Two-sided bounds on the ionization energies of thionyl chloride

Thionyl chloride, Cl₂OS, has the SMILES ClS(Cl)=O, whose order numbers its heavy atoms. The conformer taken has these (x, y, z) in Å and their images under x → −x: Cl1 (1.57, −0.17, 0.89), S2 (0, 0.54, −0.27), O4 (0, −0.20, −1.51). Ĥ is the Coulomb Hamiltonian of 8 electrons (50 more are frozen) in 7 orbitals: 17a′² 10a″² 11a″² 18a′² of Hartree–Fock (RHF) in cc-pVDZ, and the span of their 3 most occupied MP2 natural virtuals. Its rounded integrals define a finite-basis problem, not the continuum one. Energies are in eV, with totals counted from E(RHF) = −1391.319 Eh. The Fock levels are 17a′ −13.65, 10a″ −13.15, 11a″ −12.98, 18a′ −11.83 (29% on O4), 19a′ 5.23 (49% on S2), 12a″ 5.52 (54% on S2) and 20a′ 11.54. Percentages are uncertified weights of orbitals on atoms and, below, of vectors in excitations i → a of the RHF determinant (only the largest are listed).

ψ is the lowest of 254 ¹A′ states (in Cs). Bound the vertical ionization energies I₁ ≤ I₂ ≤ …, counted within each symmetry, to ²A′ and ²A″ states of Cl₂OS⁺ in the same orbitals, with trial spaces of up to n + 1 holes and n particles (1h, 2h1p, …) and sharp floors under higher levels. Bounds are rounded outwards. Widths are taken from the printed bounds; other table entries, intermediate steps and diagnostics use unrounded values.

As exceptions, the intervals for I + ε and comparisons between bounds come from the printed numbers. In the tables, the Ritz value θ₁ is an upper bound, and so is rounded up.

A converged Temple bound fixes ψ's energy at −0.6417. Counted from there, Ritz values θ_j are upper bounds on I_j. Let W be the Gram matrix of their residuals, with W₁₁ = σ₁². Let β_m be level m + 1, rounded down after an untimed diagonalization and proved by a Cholesky factorization, so that I_(m+1) ≥ β_m. If θ_m < β_m, the eigenvalues of the m×m matrix θ_j δ_jk − W_jk/√((β_m − θ_j)(β_m − θ_k)) are lower bounds on I₁ to I_m (Lehmann; Temple for m = 1).

²A′ has 392 states, beginning with 97% 18a′ hole, 94% 17a′ hole, 58% 18a′² → 19a′ and 29% 10a″ 18a′ → 12a″, and β₁ = 13.21, β₂ = 21.03 and β₃ = 21.32. The bare 18a′ hole has θ = 11.833 + 0.642, and 23% of its variance is from 2h1p terms; its largest part is 9.2% 17a′ 10a″ 18a′ → 19a′ 12a″. At 2h1p, θ₁ = 12.207, θ₂ = 13.684, W₁₁ = 9.658, W₂₂ = 12.33 and |W₁₂| = 2.420. Temple gives I₁ ≥ 12.207 − 9.658/(13.21 − 12.207) ≈ 2.57. For m = 2 the diagonal is 12.207 − 9.658/8.823 = 11.11 and 13.684 − 12.33/7.346 = 12.01, and the coupling 2.420/√(8.823×7.346) = 0.301, so I₁ ≥ 11.02 and I₂ ≥ 12.09.
space | size | ms | θ₁ | σ₁ | I₁ ≥ (m = 1) | I₁ ≥ (m = 2) | I₁ ≥ (m = 3) | I₂ without β₁
1h | 2 | 0.7 | 12.48 | 3.90 | −8.26 | 10.69 | – | [10.98, 14.30]
2h1p | 26 | 0.6 | 12.21 | 3.11 | 2.57 | 11.02 | −477 | [12.09, 13.69]
3h2p | 122 | 1 | 11.858 | 0.637 | 11.557 | 11.813 | −6.871 | [13.12, 13.25]
4h3p | 270 | 4 | 11.851 | 0.370 | 11.750 | 11.835 | 11.836 | [13.197, 13.224]
5h4p | 366 | 7 | 11.8484 | 0.0230 | 11.8479 | 11.8483 | 11.8483 | [13.2189, 13.2195]
At 1h, m = 2 is 12 times as tight as Temple. At 3h2p, m = 3 is 62 times looser than Temple.

²A″ has 392 states, beginning with 95% 11a″ hole, 95% 10a″ hole, 54% 11a″ 18a′ → 19a′ and 46% 10a″ 18a′ → 19a′, and β₁ = 12.95, β₂ = 20.91 and β₃ = 21.25. The bare 11a″ hole has θ = 12.982 + 0.642, and 26% of its variance is from 2h1p terms; its largest part is 10% 10a″ 11a″ 18a′ → 19a′ 12a″. At 3h2p, Temple gives I₁ ≥ 12.769 − 1.093²/(12.95 − 12.769) ≈ 6.1.
space | size | ms | θ₁ | σ₁ | I₁ ≥ (m = 1) | I₁ ≥ (m = 2) | I₁ ≥ (m = 3) | I₂ without β₁
1h | 2 | 0.6 | 13.63 | 4.66 | – | 10.55 | – | [11.20, 13.80]
2h1p | 26 | 0.5 | 13.26 | 3.56 | – | 11.37 | −169 | [11.95, 13.38]
3h2p | 122 | 1 | 12.77 | 1.09 | 6.18 | 12.61 | −1.35 | [12.896, 12.971]
4h3p | 270 | 4 | 12.749 | 0.521 | 11.403 | 12.714 | 12.716 | [12.940, 12.960]
5h4p | 366 | 7 | 12.7433 | 0.121 | 12.6722 | 12.7414 | 12.7415 | [12.9561, 12.9565]
6h5p | 390 | 7 | 12.7431 | 0.0189 | 12.7413 | 12.7429 | 12.7430 | [12.9564, 12.9565]
At 3h2p, m = 2 is 41 times as tight as Temple. At 3h2p, m = 3 is 2.1 times looser than Temple.

The best bounds, including those from β, compare with Koopmans' theorem (ε is the Fock level, as rounded) as follows, for the distinct tabulated levels enclosed to within 2 eV:
state | largest part | I | width/I | Koopmans' −ε | I + ε
1 ²A′ | 97% 18a′ hole | [11.8483, 11.8484] | 0.00084% | 11.83 | [0.0183, 0.0184]
1 ²A″ | 95% 11a″ hole | [12.7430, 12.7431] | 0.00078% | 12.98 | [−0.2370, −0.2369]
2 ²A″ | 95% 10a″ hole | [12.9564, 12.9565] | 0.00077% | 13.15 | [−0.1936, −0.1935]
2 ²A′ | 94% 17a′ hole | [13.2189, 13.2195] | 0.0045% | 13.65 | [−0.4311, −0.4305]